30 particles with the logarithmic repulsion −ln r in a periodic 2D cell

30 identical classical particles lie in a periodic cell of area 30, which is a square. They and their images interact by v(r) = −ln r, in a uniform neutralizing background. Enclose e₀, the least value of the energy per particle e.

Bounds, including those on the frustration, are rounded outwards (lower ones down, upper ones up). Gaps come from the printed bounds.

The edges are 5.477, 5.477, and the wave exp(2πik·x) with indices (n₁ n₂) has k² = q/30, where q = n₁² + n₂². Take Ewald's split v = s + w with s = ½E₁(πr²), and let a hat denote the Fourier transform. Then e = b + ½ Σ s(r) + ½ Σ m ŵ(k). The first sum is over a particle's partners and images, averaged over particles, and the second over k ≠ 0, with m = |Σ exp(2πik·x)|²/900. The constant is b = [−ŝ(0) − w(0)]/2 = −0.680486388. Both sums are nonnegative, so e₀ ≥ −0.6805.

A Bravais lattice fits if its reciprocal basis has integer indices with determinant ±30. The best found are:
basis | q | first three r (partners) | ½ Σ s | ½ Σ m ŵ | e, at most
(3 5) (3 −5) | 34, 34 | 1.065 (4), 1.095 (2), 1.826 (2) | 0.00897109 | 0.01104402 | −0.66047127
(2 5) (6 0) | 29, 36 | 0.983 (2), 1.095 (2), 1.169 (2) | 0.01006 | 0.01255 | −0.65787
(1 5) (6 0) | 26, 36 | 0.931 (2), 1.095 (2), 1.291 (2) | 0.01227 | 0.01566 | −0.65255
(5 0) (2 −6) | 25, 40 | 0.913 (2), 1.155 (2), 1.225 (2) | 0.01299 | 0.01671 | −0.65078
None of 304 numerical descents beats the first.

Following Delsarte and Yudin, move a function g(x) = Σ g_k cos(2πk·x)/30 from the first sum to the second. Both stay nonnegative if g lies below s summed over images and g_k ≥ −ŵ(k), and the bound rises by [g₀ − g(0)]/2. Linear programs find g, and Taylor bounds on boxes prove the inequality. Gaps are relative to the 0.0200 between b and the upper bound. Unused waves have g_k = 0, so their ½ Σ m ŵ is dropped, which is listed for the best trial on the same scale. The relaxed (dual) optimum can give an unused wave an impossible m ≤ −0.002, and the first with k² < 5.5 is named.
q up to | waves | lower bound | gap | dropped | violated | seconds
10 | 36 | −0.6778 | 87% | 55% | m(3 2) = −0.51 | 0.06
20 | 68 | −0.6722 | 59% | 55% | m(4 3) = −0.17 | 0.1
32 | 100 | −0.6718 | 57% | 55% | m(6 3) = −0.078 | 0.1
65 | 212 | −0.660578 | 0.53% | under 0.1% | m(8 2) = −0.13 | 0.7 (second of two passes)
100 | 316 | −0.66047276 | 0.0075% | under 0.1% | – | 0.6 (second of two passes)
149 | 480 | −0.66047138 | 0.00055% | under 0.1% | – | 0.7
So −0.66047138 ≤ e₀ ≤ −0.66047127. The smallest gaps also reflect the solver's tolerance, which tightens from row to row.

Some waves of the best certificate, with m averaged over those related by symmetry (uncertified; 0 means zero within the solvers' tolerance):
indices | number | q | k | ŵ | ŵ + g_k | m, relaxed | m, trial
(1 0) | 4 | 1 | 0.183 | 4.30 | 4.29 | 0 | 0
(1 1) | 4 | 2 | 0.258 | 1.94 | 1.93 | 0 | 0
(2 0) | 4 | 4 | 0.365 | 0.785 | 0.770 | 0 | 0
(4 1) | 8 | 17 | 0.753 | 0.0474 | 0.0299 | 0 | 0
(3 3) | 4 | 18 | 0.775 | 0.0403 | 0.0236 | 0 | 0
(4 2) | 8 | 20 | 0.816 | 0.0294 | 0.0142 | 0 | 0
(4 3) | 8 | 25 | 0.913 | 0.0139 | 0.00293 | 0 | 0
(5 0) | 4 | 25 | 0.913 | 0.0139 | 0.00325 | 0 | 0
(5 1) | 8 | 26 | 0.931 | 0.0121 | 0.0020 | 0 | 0
(5 2) | 8 | 29 | 0.983 | 0.00790 | 4.0×10⁻⁷ | 0 | 0
(4 4) | 4 | 32 | 1.033 | 0.00523 | 2.7×10⁻⁷ | 0 | 0
(5 3) | 8 | 34 | 1.065 | 0.00399 | 0 | 0.50 | 0.50
(6 0) | 4 | 36 | 1.095 | 0.00306 | 0 | 0.50 | 0.50
(6 1) | 8 | 37 | 1.111 | 0.00268 | 8.3×10⁻⁸ | 0 | 0
(6 2) | 8 | 40 | 1.155 | 0.00181 | 5.5×10⁻⁷ | 0 | 0
(5 4) | 8 | 41 | 1.169 | 0.00159 | 0.00035 | 0 | 0
(6 3) | 8 | 45 | 1.225 | 0.000953 | 0.00059 | 0 | 0
(7 0) | 4 | 49 | 1.278 | 0.000576 | 0.0013 | 0 | 0
(5 5) | 4 | 50 | 1.291 | 0.000508 | 0.00097 | 0 | 0
(7 1) | 8 | 50 | 1.291 | 0.000508 | 0.0011 | 0 | 0

The infinite triangular crystal has e = −0.66055871. This cell provably frustrates it, by between 8.73×10⁻⁵ and 8.75×10⁻⁵ per particle.